Cutting a C₂₂H₁₆ hydrocarbon with four hexagons into fragments: lower bounds in the extended Hubbard model

The molecule is C₂₂H₁₆, with the SMILES C=Cc1cc2cccc(C=C)c2c2cc3ccccc3cc12. Its 22 carbons, numbered in that order, have one π orbital each, and the 25 bonds are 1–2–…–11, 12–13–…–22, 3–22, 5–12, 9–12, 13–22 and 15–20. The Hamiltonian is H = −t Σ hᵢⱼ + U Σ nᵢ↑nᵢ↓ + V Σ (nᵢ − 1)(nⱼ − 1), where hᵢⱼ = Σσ (c†ᵢσ cⱼσ + h.c.) hops along a bond. Here t = 1, U = 4 and V = 1.5 on the bonds, so energies are in units of t.

We bound E₀, the lowest energy of this finite lattice model with 22 π electrons, using interacting pieces of at most six atoms.

Bounds are rounded outwards (lower ones down, upper ones up). Gaps and percentages come from the printed numbers.

From above, the best determinant found, which breaks spin symmetry with |n↑ − n↓| up to 0.69, gives −15.807 and a matrix-product state of bond dimension 300 gives E₀ ≤ −18.282, with a hopping energy of −27.2. For a lower bound, put xᵢ = nᵢ − 1 and qᵢ = xᵢ²/2. Since Σxᵢ = 0, the on-site terms equal 4Σqᵢ. If H is cut into pieces, E₀ is at least the sum of their lowest eigenvalues, each taken over all electron numbers N and spins S (Anderson's bound).

Start with the bonds. Each term is shared equally among those of the 25 pieces that contain it. Like pieces share a row.

piece | how many | N, S | energy ≥
−h₁₂ + 4q₁ + 2q₂ + (3/2)x₁x₂ | 2 | 2, 0 | −1.3861
−h₂₃ + 2q₂ + (4/3)q₃ + (3/2)x₂x₃ | 12 | 2, 0 | −1.9185
−h₃,₂₂ + (4/3)(q₃ + q₂₂) + (3/2)x₃x₂₂ | 6 | 2, 0 | −2.0851
−h₆₇ + 2(q₆ + q₇) + (3/2)x₆x₇ | 5 | 2, 0 | −1.7656

So E₀ ≥ −2×1.3861 − 12×1.9185 − 6×2.0851 − 5×1.7656 = −47.1328. The pieces' ground states disagree: ⟨q₂⟩ is 0.162 in {1, 2} but 0.240 in {2, 3} (the trial state has 0.145). Moving a little of a term to the piece where it contributes the higher energy raises the sum.

The next table tunes the shares, then adds a free-electron piece that spans the whole graph (its minimum is −Σ|one-electron levels|), and then lets overlapping pieces trade terms Sᵢ·Sⱼ, xᵢxⱼ and longer hops that cancel in the sum. A piece that lies inside a larger one is dropped. A linking piece is a bond that those rings miss, with its neighbours if that makes at most six.

pieces | how many | atoms in each | equal | tuned | free piece | trades | gap/hopping energy | seconds
bonds | 25 | 2 | −47.14 | −46.86 | −28.64 | −28.64 | 38% | 3.2
stars (an atom and its neighbours) | 20 | 3–4 | −25.50 | −21.77 | −21.74 | −21.66 | 12% | 5.0
connected triples | 36 | 3 | −29.17 | −25.70 | −23.55 | −23.33 | 19% | 11
hexagons with linking pieces | 6 | 5–6 | −23.89 | −23.02 | −21.79 | −21.53 | 12% | 20
connected sets of four | 61 | 4 | −29.50 | −21.61 | −21.59 | −20.89 | 9.6% | 110
bonds with all their neighbours | 23 | 4–6 | −25.70 | −21.10 | −21.09 | −20.00 | 6.3% | 70

For the bonds with all their neighbours, the three steps remove 62%, 0.1% and 15% of the equal shares' gap. The connected sets of four end above the hexagons with linking pieces, although the latter have up to six atoms.

Here is a whole certificate on the hexagons with linking pieces, with the shares from the column “free piece” rounded. A piece's slack is its mean in the trial state less its bound.

piece | copies | N, S | energy ≥ | slack
−h₁₂ − 0.9h₂₃ − 0.4(h₃₄ + h₃,₂₂) + 4(q₁ + q₂) + 4.2q₃ + 0.4q₄ + 1.1q₂₂ + 1.5(x₁x₂ + x₂x₃) + 0.9x₃x₄ + 1.7x₃x₂₂ | 1 | 4, 0 or 6, 0 | −2.075 | 0.271
−0.4(h₃₄ + h₄₅) − 0.1(h₃,₂₂ + h₁₂,₁₃ + h₁₃,₂₂) − 0.3h₅,₁₂ − 0.2q₃ + 3.6q₄ + 2.1q₅ + 2.5q₁₂ + 1.4q₁₃ + 0.5q₂₂ + 0.6x₃x₄ − 0.2x₃x₂₂ + 1.5(x₄x₅ + x₁₂x₁₃) + 0.7x₅x₁₂ + 0.3x₁₃x₂₂ | 1 | 6, 0 | −0.926 | 0.638
−0.5h₅₆ − (h₆₇ + h₇₈) − 0.4h₈₉ + 1.9q₅ + 4(q₆ + q₇) + 3.8q₈ − 0.1q₉ + 0.3q₁₂ + 1.5(x₅x₆ + x₆x₇ + x₇x₈) + 0.8(x₅x₁₂ + x₈x₉) − 0.2x₉x₁₂ | 1 | 4, 0 or 8, 0 | −2.312 | 0.272
−0.4(h₈₉ + h₉,₁₂) − 0.9h₉,₁₀ − h₁₀,₁₁ + 0.2q₈ + 4.1q₉ + 4(q₁₀ + q₁₁) + 1.2q₁₂ + 0.7x₈x₉ + 1.5(x₉x₁₀ + x₁₀x₁₁) + 1.7x₉x₁₂ | 1 | 4, 0 or 6, 0 | −2.076 | 0.232
−0.5(h₁₃,₁₄ + h₂₁,₂₂) − 0.3h₁₃,₂₂ − 0.4(h₁₄,₁₅ + h₂₀,₂₁) − 0.2h₁₅,₂₀ + 2.6q₁₃ + 4(q₁₄ + q₂₁) + 1.7(q₁₅ + q₂₀) + 2.4q₂₂ + 1.5(x₁₃x₁₄ + x₁₄x₁₅ + x₂₀x₂₁ + x₂₁x₂₂) + 1.2x₁₃x₂₂ + 0.3x₁₅x₂₀ | 1 | 6, 0 | −1.502 | 0.695
−0.5(h₁₅,₁₆ + h₁₉,₂₀) − 0.1h₁₅,₂₀ − (h₁₆,₁₇ + h₁₇,₁₈) − 0.9h₁₈,₁₉ + 2.3(q₁₅ + q₂₀) + 4(q₁₆ + q₁₇ + q₁₈ + q₁₉) + 1.5(x₁₅x₁₆ + x₁₆x₁₇ + x₁₇x₁₈ + x₁₈x₁₉ + x₁₉x₂₀) + 1.2x₁₅x₂₀ | 1 | 6, 0 | −2.979 | 0.438
−0.1(h₂₃ + h₉,₁₀ + h₁₈,₁₉) − 0.2(h₃₄ + h₈₉) − 0.5(h₃,₂₂ + h₅₆ + h₁₃,₁₄ + h₁₅,₁₆ + h₁₉,₂₀ + h₂₁,₂₂) − 0.6(h₄₅ + h₉,₁₂ + h₁₃,₂₂ + h₁₄,₁₅ + h₂₀,₂₁) − 0.7(h₅,₁₂ + h₁₅,₂₀) − 0.9h₁₂,₁₃ | 1 | free | −10.034 | 1.075

So E₀ ≥ −2.075 − 0.926 − 2.312 − 2.076 − 1.502 − 2.979 − 10.034 = −21.904. The slacks add up to 3.621, which is this certificate's gap up to rounding, and 30% of that lies in the free piece. The best entry in the table of all the cuts gives −20.00 ≤ E₀ ≤ −18.282.